Γ₈⊗t₂ Jahn–Teller model: third level of a sector

An electronic quartet is coupled to three degenerate vibrations aᵢ through Hermitian 4×4 matrices with ΓᵢΓₖ + ΓₖΓᵢ = 2δᵢₖ. Their number of quanta, N = Σaᵢ†aᵢ, has no cut-off, and in units of one quantum
H = N + 0.8ΣᵢΓᵢ(aᵢ + aᵢ†).
Enclose the third-lowest eigenvalue E among the states that H connects to a state with no quanta.

Bounds are rounded outwards (lower ones down, upper ones up). Gaps come from the printed numbers.

With A = ΣΓᵢaᵢ, anticommutation gives AA† + A†A = 2N + 3. So repeated A† generates a chain from N = 0, along which A†A takes the values 0, 3, 2, 5, 4, …. In this chain d(n) = ⟨n|H|n⟩ and β(n) = ⟨n−1|H|n⟩², counting sites from 0.
d(2j) = 2j, β(2j) = 0.64(2j).
d(2j+1) = 2j + 1, β(2j+1) = 0.64(2j+3).
Thus d = 0, 1, 2, 3, 4, 5, 6, 7, … and β = 0, 1.92, 1.28, 3.2, 2.56, 4.48, 3.84, 5.76, ….

For any weight q > 0, a link can lower the energy by at most qψ(n)² + (β/q)ψ(n−1)², by a completed square. So H ≥ diag R, with R(n) = d(n) − q(n) − β(n+1)/q(n+1) and q(0) = 0. For the tail, q(2j) = 0.4(2j) and q(2j+1) = 0.4(2j+3) give
R(2j) = 2j − 0.4(2j) − 1.6 = 1.2j − 1.6,
R(2j+1) = 2j + 1 − 0.4(2j+3) − 1.6 = 1.2j − 1.8.
Beyond site 10, R(n) ≥ R(11) = 4.2 ≥ x = 1.491, so there the pivots of H − x, eliminated inwards by p(n) = d(n) − x − β(n+1)/p(n+1), are at least q(n). From q(11) = 5.2, rounding down:
p(10): 8.509 − 8.32/5.2 → 6.909
p(9): 7.509 − 6.4/6.909 → 6.582
p(8): 6.509 − 7.04/6.582 → 5.439
p(7): 5.509 − 5.12/5.439 → 4.567
p(6): 4.509 − 5.76/4.567 → 3.247
p(5): 3.509 − 3.84/3.247 → 2.326
p(4): 2.509 − 4.48/2.326 → 0.582
p(3): 1.509 − 2.56/0.582 → −2.89
p(2): 0.509 + 3.2/2.89 → 1.616
p(1): −0.491 − 1.28/1.616 → −1.284
p(0): −1.491 + 1.92/1.284 → 0.004
With two negative pivots, Sylvester's law of inertia allows at most two levels below x, so E ≥ 1.491.

Cutting the chain after site 10 can only raise each level (Ritz). At x = 1.493, rounding up:
p(10): 8.507 → 8.507
p(9): 7.507 − 6.4/8.507 → 6.755
p(8): 6.507 − 7.04/6.755 → 5.465
p(7): 5.507 − 5.12/5.465 → 4.571
p(6): 4.507 − 5.76/4.571 → 3.247
p(5): 3.507 − 3.84/3.247 → 2.325
p(4): 2.507 − 4.48/2.325 → 0.581
p(3): 1.507 − 2.56/0.581 → −2.899
p(2): 0.507 + 3.2/2.899 → 1.611
p(1): −0.493 − 1.28/1.611 → −1.287
p(0): −1.493 + 1.92/1.287 → −0.001
Three are negative, so E < 1.493.

Likewise, with more digits and enough sites to converge, for levels 1 to 4:
level | uncoupled | lower | upper
1 | 0 | −1.1823 | −1.1822
2 | 1 | 0.1806 | 0.1807
3 | 2 | 1.4922 | 1.4923
4 | 3 | 2.3128 | 2.3129
Levels 3 and 4 stay at least 0.820 apart.

Levels 2 to 4 have the mean spacing D ≈ 1.07. Each row is a separate certificate, whose pivots keep more digits than the worked ones.
last site kept | lower (pivots) | upper (chain cut there) | gap/D | time
2 | −0.60 (tail) | 2.97 | 3.3 | 3 ms
3 | 0.60 (tail) | 2.19 | 1.5 | 3 ms
5 | 1.38 | 1.68 | 0.28 | 3 ms
8 | 1.4900 | 1.4954 | 0.0050 | 4 ms
10 | 1.492234 | 1.492333 | 9.3e-5 | 5 ms
13 | 1.492279717 | 1.492279797 | 7.5e-8 | 3 ms
(tail): set by the least R further out.

The uncertified eigenvector's largest weights are 25% on site 4, 21% on site 5 and 17% on site 1, with ⟨N⟩ ≈ 3.10.